The C8–C9 π bond order in the phenalenyl radical from energy bounds alone

The phenalenyl radical, C₁₃H₉, has the SMILES [CH]1C=Cc2cccc3cccc1c23, whose order numbers its heavy atoms. It is held planar, with these (y, z) in Å and their images under y → −y: C1 (−1.21, −2.13), C2 (0, −2.82), C4 (1.24, −0.72), C5 (2.45, 0.02), C6 (2.44, 1.41), C7 (1.24, 2.12), C8 (0, 1.43), C13 (0, 0). Hydrogens lie on the outer bisectors, with C–H = 1.09 Å. Ĥ is the Coulomb Hamiltonian of 7 of its 13 valence π electrons (80 electrons in all are frozen) in 7 orbitals: π₄² π₅² π₆² π₇¹ of Hartree–Fock (ROHF) in 6-31G, and the lowest 3 of the 6 virtual π combinations closest to the STO-3G space. Its rounded integrals define a finite-basis problem, not the continuum one. Energies are in mEh, with totals counted from E(ROHF) = −497.351 Eh. The spin-averaged Fock levels are π₄ −330 (15% each on C1 and C3), π₅ −329 (23% on C8), π₆ −327 (24% each on C13 and C2), π₇ −96 (18% each on C7 and C9), π₈ 217 (25% on C2), π₉ 221 (24% on C8) and π₁₀ 222 (15% each on C12 and C4). Percentages are uncertified weights of orbitals on atoms and, below, of vectors in excitations i → a of the ROHF determinant (only the largest are listed).

ψ is the lowest of 392 ²A₂ states (in C₂v), and A is the C8–C9 π bond order, ½(u†v + v†u) summed over spin, for their atomic p_x orbitals u and v, averaged over its C₂v images. Operators are projected on these states. Atomic orbitals are the valence STO-3G functions, projected on all valence π orbitals, inactive ones included, and Löwdin-orthogonalized. Enclose ⟨A⟩ in ψ from the concavity of the lowest energy of Ĥ + λA, using a sharp floor under the second level and these trial states, found anew at each λ in fixed orbitals: Ritz vectors in the Hartree–Fock determinant's Krylov spaces. Bounds are rounded outwards. Widths are taken from the printed bounds; other table entries, intermediate steps and diagnostics use unrounded values.

As exceptions, the worked example's bounds on ⟨A⟩, its δ, each λ* and ratios quoted in the text come from the printed numbers. The Ritz bound U is rounded up, and Temple's L down.

Shell by shell, ROHF gives 0.41012 (frozen electrons) + 2×0.05602 (π₅) + 2×0.01390 (π₆) ≈ 0.5500. A's spectrum lies between A₋ = 0.125 and A₊ = 0.696. With ψ as a trial state, the lowest ²A₂ level of Ĥ + λ(A − 0.55) obeys E₀(λ) ≤ E₀(0) + λ(⟨A⟩ − 0.55). So ⟨A⟩ is enclosed by a Ritz bound U ≥ E₀(0) and Temple's L = E − σ²/(β − E) ≤ E₀(±λ), where E and σ are a trial state's mean energy and spread. β is the second level (at λ = 0, 78% π₄ → π₇) rounded down, and is proved by an untimed Cholesky factorization after lifting the lowest state. λ is in mEh.

Krylov 4 (4 functions) has U = −50.81. At λ = 200, L = −54.362 − 20.278²/(98 + 54.362) ≈ −57.07, so ⟨A⟩ ≥ 0.55 + (−57.07 + 50.81)/200 ≈ 0.518. At λ = −200, L = −51.144 − 18.385²/(99 + 51.144) ≈ −53.40, so ⟨A⟩ ≤ 0.55 + (−50.81 + 53.40)/200 ≈ 0.563.
λ | E | σ | β | L | ⟨A⟩
−1000 | −82.12 | 24.0 | 65 | −86.03 | ≤ 0.586
−500 | −57.86 | 20.4 | 91 | −60.65 | ≤ 0.570
−200 | −51.14 | 18.4 | 99 | −53.40 | ≤ 0.563
−100 | −50.53 | 18.1 | 100 | −52.71 | ≤ 0.569
−50 | −50.55 | 18.2 | 101 | −52.73 | ≤ 0.589
0 | −50.81 | 18.3 | 101 | −53.03 | –
50 | −51.32 | 18.6 | 100 | −53.61 | ≥ 0.494
100 | −52.07 | 19.0 | 100 | −54.46 | ≥ 0.513
200 | −54.36 | 20.3 | 98 | −57.07 | ≥ 0.518
500 | −68.17 | 26.5 | 86 | −72.72 | ≥ 0.506
1000 | −117.93 | 43.4 | 39 | −129.94 | ≥ 0.470

Summed over excited states, the uncertified curvature −E₀″(0) is χ = 2×0.0903²/336 (28% π₅ → π₈) + 2×0.0840²/372 (30% π₅ → π₉) + 2×0.0209²/401 (31% π₄ → π₁₀) + … ≈ 9.91×10⁻⁵. If the uncertainty δ = U − L(0) = 2.22 and χ stayed constant, ±λ would give a width of 2δ/λ + χλ, which is least, 0.042, at λ* = √(4.44/(9.91×10⁻⁵)) ≈ 210. Of the actual 0.045, rounding aside, about 46% comes from the errors of L, 45% from curvature and the rest from the error of U. Upper bounds E cannot replace L: doing so at λ = ±2 would claim [0.542291, 0.542484], and miss the true 0.542252.

For each trial space, trying round λ in a range set by λ*, the excitation gap and A's spread, and with the width in units of 0.00770, the distance from ROHF's 0.54995 to the uncertified true 0.54225:
trial | dimension | ms each | δ | λ* | best λ tried | lower | upper | width
ROHF | 1 | <0.1 | 320 | 2500 | 500, −1000 | A₋ | A₊ | 74
Krylov 2 | 2 | 0.5 | 34 | 830 | ±500 | 0.41 | 0.66 | 32
Krylov 4 | 4 | 0.8 | 2.2 | 210 | ±200 | 0.518 | 0.563 | 5.8
Krylov 6 | 6 | 1 | 0.085 | 41 | ±50 | 0.5381 | 0.5465 | 1.1
Krylov 8 | 8 | 1 | 0.0092 | 14 | ±10 | 0.5408 | 0.5437 | 0.38
Krylov 12 | 12 | 2 | 0.00020 | 2.0 | ±2 | 0.54205 | 0.54245 | 0.052

From Krylov 4 to Krylov 12, δ shrinks 11000-fold and the width 110-fold. The ROHF value, 0.549951, is first excluded by Krylov 6, and Krylov 12 proves that correlation in this space lowers ⟨A⟩ by 0.00750 to 0.00791. Of the uncertified shift, −0.00770, changes of occupation (chiefly π₄ −0.048, π₅ −0.046, π₈ +0.042, π₉ +0.044 and π₁₀ +0.047) supply −0.00615. The other −0.00155 is off-diagonal, A_pq times the density matrix, with its largest terms from π₅–π₆ (2×0.0680×(−0.00456) ≈ −0.00062), π₈–π₉ (2×0.0707×(−0.00433) ≈ −0.00061) and π₅–π₈ (2×0.0600×(−0.00181) ≈ −0.00022).